OHe⁹⁺ at a bond length of 0.3, 4pσ state: a lower bound for an excited state, by cutting at its nodes

An electron moves around two fixed nuclei on the z axis: A, of charge 8, at z = −0.15, and B, of charge 2, at z = 0.15. Its distances are a from A and b from B. In atomic units, without the constant Coulomb energy between A and B,
  H = −∇²/2 + V, with V = −8/a − 2/b.
Use the prolate spheroidal coordinates λ = 10(a + b)/3 and μ = 10(a − b)/3, and let p = λ² − μ², so that λ ≥ 1, −1 ≤ μ ≤ 1 and V = 40μ/p − 200λ/(3p). The eigenfunctions with angular momentum 0 about the axis can be taken to be a function of λ times a function of μ. E is the energy of the one with two nodes in λ and one node in μ, named here by its united-atom limit. Numerically, E ≈ −3.25337 (computed). The task is to prove E ≥ −3.26 without a basis set.

On functions of λ and μ, 0.045p(H + 3.26) acts as the sum of
  L = −(λ² − 1)∂²/∂λ² − 2λ∂/∂λ + 0.1467λ² − 3λ and
  M = −(1 − μ²)∂²/∂μ² + 2μ∂/∂μ + 1.8μ − 0.1467μ².
Let F be L's eigenvalue with two nodes, and G be M's with one node. If −3.26 is replaced by a higher energy, F + G falls, because p > 0, and it vanishes at E. So the claim is that F + G ≥ 0. Numerically F ≈ −2.1589 and G ≈ 2.1711, so the two lower bounds can afford to lose 0.0122 between them.

To bound an eigenvalue with n nodes, cut the range at any n points. Vanishing there is n conditions, so by the min–max principle the eigenvalue is at least the lowest of the pieces' own lowest eigenvalues, for functions that vanish at the cuts. Nothing is lost if the cuts are at the true nodes. By Barta's inequality, a piece's lowest eigenvalue is at least the infimum of w = Lφ/φ, or Mφ/φ, for any smooth φ that is positive inside it. Take φ to be exp(−S) times a factor that vanishes at the cuts, with separate coefficients in S on each piece. Each round works on one variable, and first tries moving its cuts, if any are free to move. If there are none, or that wins back too little of the loss, it adds a term instead. The terms to try are drawn at random from a short list, with some constants sized from the computed mean of λ on its outermost piece. They are judged by the total over the pieces, since moving the cuts can share out a gain. Optimized values are only computed. The losses come from the printed numbers, as does the final percentage, which is rounded up.

A hydrogen-like 4p orbital with this energy has its radial nodes at r ≈ 0.541 and 1.42. At that distance from the axis in the midplane, λ = √(1 + 400r²/9), so first cut at λ = 3.7 and 9.5.
On 1 ≤ λ ≤ 3.7, with φ = (3.7 − λ) exp(−αλ),
  w = −α²(λ² − 1) + (2α − 3)λ + 0.1467λ² − 2α(λ² − 1)/(3.7 − λ) + 2λ/(3.7 − λ).
The best choice is α ≈ 0.049, for which inf w ≈ −3.05.
On 3.7 ≤ λ ≤ 9.5, with φ = (9.5 − λ)(λ − 3.7) exp(−αλ),
  w = −α²(λ² − 1) + (2α − 3)λ + 0.1467λ² − (2 + 26.4λ − 6λ²)/((9.5 − λ)(λ − 3.7)) + 2α(13.2 − 2λ)(λ² − 1)/((9.5 − λ)(λ − 3.7)).
The best choice is α ≈ 0.231, for which inf w ≈ −2.55.
On λ ≥ 9.5, with φ = (λ − 9.5) exp(−αλ),
  w = −α²(λ² − 1) + (2α − 3)λ + 0.1467λ² + 2α(λ² − 1)/(λ − 9.5) − 2λ/(λ − 9.5).
The best choice is α ≈ 0.238, for which inf w ≈ −3.63.

First cut μ at the node of the united atom's spherical harmonic, μ = 0.
On −1 ≤ μ ≤ 0, with φ = −μ exp(−αμ),
  w = 2α(1 − μ²)/μ + 2 − α²(1 − μ²) + (1.8 − 2α)μ − 0.1467μ².
The best choice is α ≈ 0.000, for which inf w ≈ 0.05.
On 0 ≤ μ ≤ 1, with φ = μ exp(−αμ),
  w = 2α(1 − μ²)/μ + 2 − α²(1 − μ²) + (1.8 − 2α)μ − 0.1467μ².
The best choice is α ≈ 0.199, for which inf w ≈ 3.18.

Round 1. The bounds lose 1.5 on F and 2.1 on G, so work on G. The lowest piece is −1 ≤ μ ≤ 0. A piece's level rises as it shrinks, so adjust the cut numerically, towards equal bounds. Rounded, the new cut is at μ = −0.381, and inf w on the pieces is 2.1625 and 2.1629.

Round 2. The bounds lose 1.5 on F and 0.0086 on G, so work on F. The lowest piece is λ ≥ 9.5. A piece's level rises as it shrinks, so adjust the cuts numerically, towards equal bounds. Rounded, the new cuts are at λ = 3.7 and 9.7, and inf w on the pieces is −3.05, −3.02 and −3.14.

Round 3. The bounds lose 0.98 on F and 0.0086 on G, so work on F. An attempt to move the cuts gains little. The piece whose bound is furthest below its own computed level is λ ≥ 9.7, where the best S is about 0.238λ, for which w is 74.24, 4.15, −3.06, 5.28 and 62.12 at λ = 10, 11.6, 14.9, 23.1 and 39.3. Try another term in S:
  term | inf w on each piece
  ln(λ) | −2.58, −2.18, −0.88
  λ³ | −2.79, −2.62, −3.14
  ln(20 + λ) | −2.66, −2.44, −2.17
  ln(1 + λ) | −2.51, −2.23, −1.02
On the unbounded piece, λ² or λ³ would send w to −∞, so neither is ever used there, and the last entry in such a row is just the old bound.
Keep ln(λ), which has the highest total, so that S = αλ + β ln(λ).

Round 4. The bounds lose 0.42 on F and 0.0086 on G, so work on F. The lowest piece is 1 ≤ λ ≤ 3.7. A piece's level rises as it shrinks, so adjust the cuts numerically, towards equal bounds. Rounded, the new cuts are at λ = 3.41 and 9.16, and inf w on the pieces is −2.273, −2.263 and −2.264.

Round 5. The bounds lose 0.11 on F and 0.0086 on G, so work on F. An attempt to move the cuts gains little. The piece whose bound is furthest below its own computed level is λ ≥ 9.16, where the best S is about 0.383λ − 2.18 ln(λ), for which w is 19.42, −1.11, −2.26, −1.23 and 1.84 at λ = 9.4, 11.1, 14.4, 22.6 and 38.7. Try another term in S:
  term | inf w on each piece
  1/λ | −2.217, −2.219, −1.876
  λ³ | −2.231, −2.238, −2.264
  1/(1 + λ) | −2.236, −2.224, −1.882
Keep 1/λ, which has the highest total, so that S = αλ + β ln(λ) + γ/λ.

Round 6. The bounds lose 0.060 on F and 0.0086 on G, so work on F. The lowest piece is 3.41 ≤ λ ≤ 9.16. A piece's level rises as it shrinks, so adjust the cuts numerically, towards equal bounds. Rounded, the new cuts are at λ = 3.365 and 9.053, and inf w on the pieces is −2.1686, −2.1661 and −2.1676.

Round 7. The bounds lose 0.0097 on F and 0.0086 on G, so work on F. An attempt to move the cuts gains little. The piece whose bound is furthest below its own computed level is λ ≥ 9.053, where the best S is about 0.3748902λ − 1.593 ln(λ) + 6.86/λ, for which w is −0.4587, −2.1531, −2.1596, −2.1235 and −0.5110 at λ = 9.3, 11, 14.3, 22.5 and 38.6. Try another term in S:
  term | inf w on each piece
  ln(20 + λ) | −2.1589, −2.1658, −2.1631
  1/(1 + λ) | −2.1593, −2.1657, −2.1580
  ln(1 + λ) | −2.1608, −2.1657, −2.1576
  1/(20 + λ) | −2.1590, −2.1658, −2.1545
  λ³ | −2.1597, −2.1659, −2.1676
Keep 1/(20 + λ), which has the highest total, so that S = αλ + β ln(λ) + γ/λ + δ/(20 + λ).

Round 8. The bounds lose 0.0069 on F and 0.0086 on G, so work on G. An attempt to move the cut gains little. The piece whose bound is furthest below its own computed level is −0.381 ≤ μ ≤ 1, where the best S is about 0.459μ, for which w is 2.4364, 2.1988, 2.1674, 2.1637 and 2.1763 at μ = −0.3, 0, 0.3, 0.6 and 0.9. Try another term in S:
  term | inf w on each piece
  1/(2 − μ) | 2.1646, 2.1691
  ln(2 − μ) | 2.1648, 2.1705
  μ⁴ | 2.1644, 2.1674
Keep ln(2 − μ), which has the highest total, so that S = αμ + β ln(2 − μ).

Round 9. The bounds lose 0.0069 on F and 0.0063 on G, so work on F. The lowest piece is 3.365 ≤ λ ≤ 9.053. A piece's level rises as it shrinks, so adjust the cuts numerically, towards equal bounds. Rounded, the new cuts are at λ = 3.36538 and 9.05122, and inf w on the pieces is −2.1594, −2.1593 and −2.1594.

The bounds are now about −2.1594 and 2.1648, whose sum is safely positive. So it is enough to prove F ≥ −2.162 and G ≥ 2.162. On each piece, try subsets of the terms, and keep the fewest that leave room for rounding. Round their coefficients one at a time, optimizing the rest again. With these rounded coefficients, each piece's inequality is one for a polynomial on an interval, and is proved by Bernstein subdivision:
  1 ≤ λ ≤ 3.36538: φ = (3.36538 − λ) exp(−S) with S = 0.966λ − 0.53 ln(λ) − 0.1/λ + 270/(20 + λ) gives w ≥ −2.162
  3.36538 ≤ λ ≤ 9.05122: φ = (9.05122 − λ)(λ − 3.36538) exp(−S) with S = 0.382λ − 0.898 ln(λ) − 0.4/λ gives w ≥ −2.162
  λ ≥ 9.05122: φ = (λ − 9.05122) exp(−S) with S = 0.35308λ + 1.445 ln(λ) + 16.3/λ + 170/(20 + λ) gives w ≥ −2.162
  −1 ≤ μ ≤ −0.381: φ = (−0.381 − μ) exp(−S) with S = 0.42μ − 0.06 ln(2 − μ) gives w ≥ 2.162
  −0.381 ≤ μ ≤ 1: φ = (0.381 + μ) exp(−S) with S = 0.44μ − 0.02 ln(2 − μ) gives w ≥ 2.162
Hence F + G ≥ 0, and E ≥ −3.26, which is within 0.21% of the computed E.